Weighted Anderson clusters for the spin-1 Heisenberg chain with four-spin exchange

Each site n ∈ ℤ has a spin Sₙ of length 1 (ħ = 1), and

H = Σₙ [Sₙ·Sₙ₊₁ − (Sₙ·Sₙ₊₁)(Sₙ₊₂·Sₙ₊₃)].

Bound the ground-state energy per site, e, by sharing each coupling among its copies in a finite cluster, equally and then optimally.

Gaps come from the printed, rounded bounds.

If the translates of K add up to H, then e is at least K's lowest level. All bounds are verified and rounded outwards. On S₁…S₄, equal shares give

K = (1/3) (S₁·S₂ + S₂·S₃ + S₃·S₄) − (S₁·S₂)(S₃·S₄).

For total spin 0, with S₁ + S₂ of length 0, 1 or 2, the matrix is [[−16/3, 2√3/9, 0], [2√3/9, −11/6, √15/18], [0, √15/18, −5/6]]. The sectors of K begin at −5.3753 for total spin 0 (3 multiplets), −3.284 for 1 (6), −1.637 for 2 (6), −0.412 for 3 (3) and 0 for 4 (1). The lowest is a root of 9λ³ + 72λ² + 140λ + 70. So e ≥ −5.376.

The lowest multiplet has ⟨S₁·S₂⟩ = −1.99, ⟨S₂·S₃⟩ = −0.26 and ⟨S₃·S₄⟩ = −1.99. To first order, moving part of a positive coupling to a copy with a higher mean raises the level. Optimizing and rounding gives

K = −0.1 S₁·S₂ + 1.2 S₂·S₃ − 0.1 S₃·S₄ − (S₁·S₂)(S₃·S₄).

For total spin 0, with S₁ + S₂ of length 0, 1 or 2, the matrix is [[−18/5, 4√3/5, 0], [4√3/5, −7/5, √15/5], [0, √15/5, −3]]. The sectors of K begin at −4.362 for total spin 0, −3.421 for 1, −2.574 for 2, −1.728 for 3 and 0 for 4. The lowest is a root of 25λ³ + 200λ² + 438λ + 180. So e ≥ −4.362. This cluster's −4.351 in the table below uses the shares before rounding.

Matrix-product states of bond dimension χ give e ≤ −3.195 (χ = 2), −3.366 (χ = 4), −3.463 (χ = 8), −3.469 (χ = 16) and −3.470 (χ = 32 to 48). The table has each cluster's lower bound with equal shares, that level's total spin, and the bound with optimized shares. A gap is the distance to −3.470 as a fraction of |e| ≈ 3.470.

cluster | states | equal shares | total spin | gap | optimized | gap | time
S₁…S₄ | 81 | −5.376 | 0 | 55% | −4.351 | 25% | 0.02 s
S₁…S₅ | 243 | −3.766 | 1 | 8.5% | −3.757 | 8.3% | 0.06 s
S₁…S₆ | 729 | −4.080 | 0 | 18% | −3.739 | 7.8% | 0.2 s
S₁…S₇ | 2187 | −3.654 | 1 | 5.3% | −3.604 | 3.9% | 0.4 s
S₁…S₈ | 6561 | −3.798 | 0 | 9.5% | −3.599 | 3.7% | 1 s
S₁…S₉ | 19683 | −3.606 | 1 | 3.9% | −3.546 | 2.2% | 4 s

So −3.546 ≤ e ≤ −3.470. The lower bound comes from the row S₁…S₉, whose shares are listed below. Optimized, S₁…S₇ already beats the −3.606 of nine spins with equal shares. On S₁…S₇ optimizing gains 0.050. With the rest kept equal, reweighting Sₙ·Sₙ₊₁ alone recovers 97% of the unrounded gain; (Sₙ·Sₙ₊₁)(Sₙ₊₂·Sₙ₊₃) alone, 63% (separate gains need not add up).

On S₁…S₉, the rounded shares below, listed from left to right, prove e ≥ −3.546. At the optimum, some state of the lowest level gives all copies of a term one mean. The means are uncertified.

term | copies' means at equal shares | new shares | common mean at the optimum | trial state
Sₙ·Sₙ₊₁ | −1.62, −1.17, −1.49, −1.30, −1.30, −1.49, −1.17, −1.62 | −0.06, 0.1, 0.14, 0.32, 0.32, 0.14, 0.1, −0.06 | −1.379 | −1.383
(Sₙ·Sₙ₊₁)(Sₙ₊₂·Sₙ₊₃) | 2.60, 1.85, 2.17, 2.17, 1.85, 2.60 | −0.15, −0.16, −0.19, −0.19, −0.16, −0.15 | 2.167 | 2.088

Periodic rings have the uncertified energies per site −3.5945 for 8 sites (below [−3.546, −3.470]), −3.3505 for 9 (above) and −3.5391 for 10 (inside).

With coupling J on (Sₙ·Sₙ₊₁)(Sₙ₊₂·Sₙ₊₃), the cluster S₁…S₄ has these rounded best shares. The upper bounds use χ ≤ 16.

J | equal-share bound | shares of Sₙ·Sₙ₊₁ | e ≥ | e ≤
−0.25 | −2.444 | 0.1, 0.8, 0.1 | −2.199 | −1.912
−0.5 | −3.406 | 0, 1, 0 | −2.915 | −2.429
−1.5 | −7.363 | −0.25, 1.5, −0.25 | −5.853 | −4.512
−2 | −9.357 | −0.5, 2, −0.5 | −7.317 | −5.559